CO₃²⁹⁺ as an irregular cluster: a lower bound from the local energy of a combination of Slater functions

An electron moves around these fixed nuclei, with positions (x, y, z) in bohr:
  1: charge 6 at (−0.37, 0.13, 0.04)
  2: charge 8 at (−0.12, −0.2, −0.02)
  3: charge 8 at (0.1, 0.11, −0.12)
  4: charge 8 at (0.18, 0.04, 0.14)
E is the ground-state energy. In atomic units, without the constant repulsion between the nuclei, H = −∇²/2 + V, where V is the sum over the nuclei of −(charge)/(distance from the nucleus). Write Δ for ∇².
A variational calculation with many Gaussians gives E ≈ −101.33 (computed). The task is to prove a lower bound without a basis set.

Terms that are alike share a coefficient, and are written as sums:
  Σ is over all the nuclei
  Σ_B is over nucleus 2
  Σ_C is over nucleus 3
  Σ_K is over the pair (3, 4), 0.28 apart
  Σ_L is over the pair (1, 2), 0.42 apart
  Σ_M is over the pair (2, 3), 0.39 apart
  Σ_N is over the pair (2, 4), 0.42 apart
  Σ_O is over the pair (1, 3), 0.50 apart
  Σ_P is over the pair (1, 4), 0.57 apart
  Σ_T is over the triple (2, 3, 4)
Inside a sum, a, b and d are the electron's distances from the first, second and third nucleus. So |∇a| = 1 and Δa = 2/a, and c = ∇a·∇b is the cosine of the angle between the directions to the two nuclei. Also r² = x² + y² + z².

For a positive function P, which may have cusps but no kink across a surface, the local energy of φ = P is
  W = Hφ/φ = V − ΔP/(2P).
For any state ψ, integration by parts gives ⟨ψ|H − W|ψ⟩ = ∫|∇ψ − ψ∇φ/φ|²/2 ≥ 0, so E ≥ inf W (Barta's inequality). If P is a linear combination of fixed functions, W ≥ a given bound is one linear constraint on the coefficients for each point, so the best bound comes from linear programs, and needs no integrals. Only a few constraints are active. Adding a multiple of f to P changes W at the rate ((V − W)f − Δf/2)/P. The sum of these rates, weighted by the active constraints' Lagrange multipliers, is the rate at which the best bound starts to change, so it gives the coefficient's sign. The exception is an f that outgrows P far away, as a negative coefficient would then make P negative. Limits are for ε → 0⁺. Where W diverges, the constraint is that its leading coefficient is not negative, and the rates are those of that coefficient. The rates use the printed coefficients. Multipliers and optimized values are only computed. The multipliers add up to 1, apart from those where W diverges, and negligible ones are left out. “Proved” means that P > 0 and W ≥ the bound were verified for all configurations by interval arithmetic on boxes, with 1/r as a coordinate far away, and with each pole bounded through its coefficient. Proved bounds are rounded down, and the gaps and their percentages come from the bounds and E as printed.

Far away, W tends to −k²/2 if P falls off as exp(−kr), so the bound can only approach E if k ≤ √(−2E) ≈ 14.2. Start with equal orbitals on all the nuclei, P = Σ(exp(−13a)). At a nucleus, W has a pole with coefficient 13/P minus the charge. For one nucleus of each kind:
  nucleus 1: P ≈ 1.007, coefficient 6.910
  nucleus 2: P ≈ 1.015, coefficient 4.808
  nucleus 3: P ≈ 1.034, coefficient 4.573
  nucleus 4: P ≈ 1.031, coefficient 4.609
No pole is negative, and E ≥ −151 is proved, which leaves a gap of 50 to the computed E. W is lowest at (0.01, −0.02, 0.01), 0.20 from nucleus 3, which is constraint (1).

Each new term comes from a scan of simple ones, with exponents and constants sized from the variational calculation. Every candidate in turn is added, with all the coefficients roughly optimized, and is set aside if that fails or makes them very large. One of the rest is picked by how close its bound comes to the computed E, with a penalty for a long formula. The other candidates shown are sampled afterwards, favouring those that gain, but leaving out any that beat it or nearly tie. Pairs of the candidates shown are tried too, though some may be skipped. A pair is kept only if it looks clearly better than those tried that include the term picked and have no tiny coefficient. The search also tries dropping a term that it added earlier. These tries are reported only when they are adopted.

Round 1. About 200 candidates are tried for a term βf, including these:
  f = Σ_P(b exp(−13a)), Δf = Σ_P((2/b − 26b/a + 169b − 26c) exp(−13a)). It outgrows P far away, so β ≥ 0.
  f = exp(−13√(0.03 + r²)), Δf = (169r²/(0.03 + r²) + 13r²/((0.03 + r²)√(0.03 + r²)) − 39/√(0.03 + r²)) exp(−13√(0.03 + r²)).
  f = exp(−13√(0.1 + r²)), Δf = (169r²/(0.1 + r²) + 13r²/((0.1 + r²)√(0.1 + r²)) − 39/√(0.1 + r²)) exp(−13√(0.1 + r²)).
  f = Σ_N((a + b)² exp(−6.5a − 6.5b)), Δf = Σ_N((4(a + b)/a − 13(a + b)²/a + 4(a + b)/b − 13(a + b)²/b + 4(1 + c) − 52(1 + c)(a + b) + 84.5(1 + c)(a + b)²) exp(−6.5a − 6.5b)). It outgrows P far away, so β ≥ 0.
  f = Σ_T((a + b + d) exp(−4.4a − 4.4b − 4.4d)).
With all the coefficients optimized again:
  f | rate at (1) | best β | bound
  Σ_P(b exp(−13a)) | −0.48 | no gain (meaning under about 1% of what is left to gain)
  exp(−13√(0.03 + r²)) | 75 | 10 | −132
  exp(−13√(0.1 + r²)) | 7.5 | 41 | −127
  Σ_N((a + b)² exp(−6.5a − 6.5b)) | 2.6 | 39 | −133
  Σ_T((a + b + d) exp(−4.4a − 4.4b − 4.4d)) | 13 | 16 | −117
Keep Σ_T((a + b + d) exp(−4.4a − 4.4b − 4.4d)), so that P = Σ(exp(−13a)) + β Σ_T((a + b + d) exp(−4.4a − 4.4b − 4.4d)).
With β = 16, E ≥ −116.6 is proved, which leaves a gap of 15.
At the optimum, the active constraints are:
  (1) (0.108, 0.085, −0.044), 0.080 from nucleus 3: multiplier 0.88
  (2) (−0.27, −0.03, 0.01), 0.19 from nucleus 1: multiplier 0.12

Round 2. About 200 candidates are tried for a term γf, including these:
  f = Σ_P(exp(−13b)/(0.5 + a)), Δf = Σ_P((−26/(b(0.5 + a)) + 169/(0.5 + a) − 2/(a(0.5 + a)²) + 26c/(0.5 + a)² + 2/(0.5 + a)³) exp(−13b)).
  f = Σ_C(a exp(−20a)), Δf = Σ_C((2/a − 80 + 400a) exp(−20a)).
  f = Σ_M(b² exp(−13a)), Δf = Σ_M((6 − 26b²/a + 169b² − 52bc) exp(−13a)). It outgrows P far away, so γ ≥ 0.
  f = Σ_N(ab exp(−10a − 10b)), Δf = Σ_N((2a/b + 2b/a − 20a(2 + c) − 20b(2 + c) + 2c + 200ab(1 + c)) exp(−10a − 10b)).
  f = x² exp(−13√(0.03 + r²))/(0.03 + r²), Δf = (2/(0.03 + r²) − 91x²/((0.03 + r²)√(0.03 + r²)) − 14x²/(0.03 + r²)² + 169r²x²/(0.03 + r²)² + 65r²x²/((0.03 + r²)²√(0.03 + r²)) + 8r²x²/(0.03 + r²)³) exp(−13√(0.03 + r²)).
With all the coefficients optimized again:
  f | rates at (1), (2) | weighted sum | best γ | bound
  Σ_P(exp(−13b)/(0.5 + a)) | −5.2, −0.35 | −4.6 | −0.11 | −116.1
  Σ_C(a exp(−20a)) | 1.3, −0.035 | 1.1 | 1.3 | −115.7
  Σ_M(b² exp(−13a)) | −0.035, −0.25 | −0.061 | no gain
  Σ_N(ab exp(−10a − 10b)) | −0.0087, −0.00036 | −0.0077 | −380 | −114.8
  x² exp(−13√(0.03 + r²))/(0.03 + r²) | 0.85, 1.9 | 0.98 | 1.9 | −115.0
Keep Σ_N(ab exp(−10a − 10b)), so that P = Σ(exp(−13a)) + β Σ_T((a + b + d) exp(−4.4a − 4.4b − 4.4d)) + γ Σ_N(ab exp(−10a − 10b)).
With γ = −380 and β = 23, E ≥ −114.9 is proved, which leaves a gap of 14.
At the optimum, the active constraints are:
  (1) (−0.26, −0.05, 0.02), 0.21 from nuclei 1 and 2: multiplier 0.67
  (2) (0.1, 0.09, −0.07), 0.054 from nucleus 3: multiplier 0.29
  (3) (0, −0.11, 0.1), 0.19 from nucleus 2: multiplier 0.04
One more step was tried here, but is left out, as it gained little or was not proved.

Round 3. So far k = 13. Try other values in P = Σ(exp(−ka)) + β Σ_T((a + b + d) exp(−ka/3 − kb/3 − kd/3)) + γ Σ_N(ab exp(−10a − 10b)), with k/3 rounded up to two digits, optimizing the coefficients for each:
  k = 10: −125.6
  k = 11: −122.9
  k = 12: −119.5
  k = 13: −114.8
  k = 14: −119.0
So k stays at 13.

Round 4. About 200 candidates are tried for a term δf, including these:
  f = Σ_N(exp(−13a)/(0.5 + b)), Δf = Σ_N((−26/(a(0.5 + b)) + 169/(0.5 + b) − 2/(b(0.5 + b)²) + 26c/(0.5 + b)² + 2/(0.5 + b)³) exp(−13a)).
  f = Σ_C(exp(−20a)), Δf = Σ_C((400 − 40/a) exp(−20a)).
  f = Σ_B(a² exp(−40a)), Δf = Σ_B((6 − 240a + 1600a²) exp(−40a)).
  f = Σ_O(ab exp(−6.5a − 6.5b)), Δf = Σ_O((2a/b + 2b/a − 13a(2 + c) − 13b(2 + c) + 2c + 84.5ab(1 + c)) exp(−6.5a − 6.5b)). It outgrows P far away, so δ ≥ 0.
  f = Σ_K(exp(−13a − 6.5b)), Δf = Σ_K((−26/a − 13/b + 211.25 + 169c) exp(−13a − 6.5b)).
  f = Σ_O((a − b)² exp(−6.5a − 6.5b)), Δf = Σ_O((4(a − b)/a − 13(a − b)²/a − 4(a − b)/b − 13(a − b)²/b + 4(1 − c) + 84.5(1 + c)(a − b)²) exp(−6.5a − 6.5b)).
With all the coefficients optimized again:
  f | rates at (1), (2), (3) | weighted sum | best δ | bound
  Σ_N(exp(−13a)/(0.5 + b)) | −3.5, −1.3, 0.83 | −2.7 | −0.39 | −113.9
  Σ_C(exp(−20a)) | −0.11, 18, −0.37 | 5.1 | 0.26 | −114.2
  Σ_B(a² exp(−40a)) | −0.0097, −0.000025, −0.0081 | −0.0068 | −140 | −114.2
  Σ_O(ab exp(−6.5a − 6.5b)) | 0.17, −0.14, 0.020 | 0.074 | 5.2 | −114.5
  Σ_K(exp(−13a − 6.5b)) | −0.083, 12, −0.47 | 3.4 | 1.8 | −113.3
  Σ_O((a − b)² exp(−6.5a − 6.5b)) | −0.022, 0.26, −0.020 | 0.060 | 23 | −114.3
Keep Σ_K(exp(−13a − 6.5b)), so that P = Σ(exp(−13a)) + β Σ_T((a + b + d) exp(−4.4a − 4.4b − 4.4d)) + γ Σ_N(ab exp(−10a − 10b)) + δ Σ_K(exp(−13a − 6.5b)).
With δ = 2, γ = −500 and β = 31, E ≥ −113.5 is proved, which leaves a gap of 12.

Round 5. About 190 candidates are tried for a term ηf, including these:
  f = Σ_K((a − b) exp(−13a)), Δf = Σ_K((2/a − 2/b − 52 + 26b/a + 169a − 169b + 26c) exp(−13a)).
  f = Σ_M(ab exp(−6.5a − 6.5b)), Δf = Σ_M((2a/b + 2b/a − 13a(2 + c) − 13b(2 + c) + 2c + 84.5ab(1 + c)) exp(−6.5a − 6.5b)). It outgrows P far away, so η ≥ 0.
  f = Σ_P((a² − b²) exp(−20a)), Δf = Σ_P((−120a + 40b²/a + 400a² − 400b² + 80bc) exp(−20a)).
  f = Σ_M(exp(−10a − 10b)), Δf = Σ_M((−20/a − 20/b + 200 + 200c) exp(−10a − 10b)).
  f = Σ_P((a² − b²) exp(−40a)), Δf = Σ_P((−240a + 80b²/a + 1600a² − 1600b² + 160bc) exp(−40a)).
  f = Σ_L(exp(−10a − 10b)), Δf = Σ_L((−20/a − 20/b + 200 + 200c) exp(−10a − 10b)).
  f = Σ_M((b − a) exp(−13b)), Δf = Σ_M((−2/a + 2/b − 52 + 26a/b − 169a + 169b + 26c) exp(−13b)).
With all the coefficients optimized again:
  f | best η | bound
  Σ_K((a − b) exp(−13a)) | −0.22 | −113.0
  Σ_M(ab exp(−6.5a − 6.5b)) | 27 | −111.9
  Σ_P((a² − b²) exp(−20a)) | 1.5 | −112.1
  Σ_M(exp(−10a − 10b)) | −2.5 | −113.0
  Σ_P((a² − b²) exp(−40a)) | no gain
  Σ_L(exp(−10a − 10b)) | 2.7 | −109.9
  Σ_M((b − a) exp(−13b)) | −0.22 | −113.1
Keep Σ_L(exp(−10a − 10b)), so that P = Σ(exp(−13a)) + β Σ_T((a + b + d) exp(−4.4a − 4.4b − 4.4d)) + γ Σ_N(ab exp(−10a − 10b)) + δ Σ_K(exp(−13a − 6.5b)) + η Σ_L(exp(−10a − 10b)).
With η = 2, δ = 2, γ = −300 and β = 24, E ≥ −110.2 is proved, which leaves a gap of 8.9.

In all, P = Σ(exp(−13a)) + 24 Σ_T((a + b + d) exp(−4.4a − 4.4b − 4.4d)) − 300 Σ_N(ab exp(−10a − 10b)) + 2 Σ_K(exp(−13a − 6.5b)) + 2 Σ_L(exp(−10a − 10b))
gives E ≥ −110.2. The gap is 8.8% of the binding energy, −E.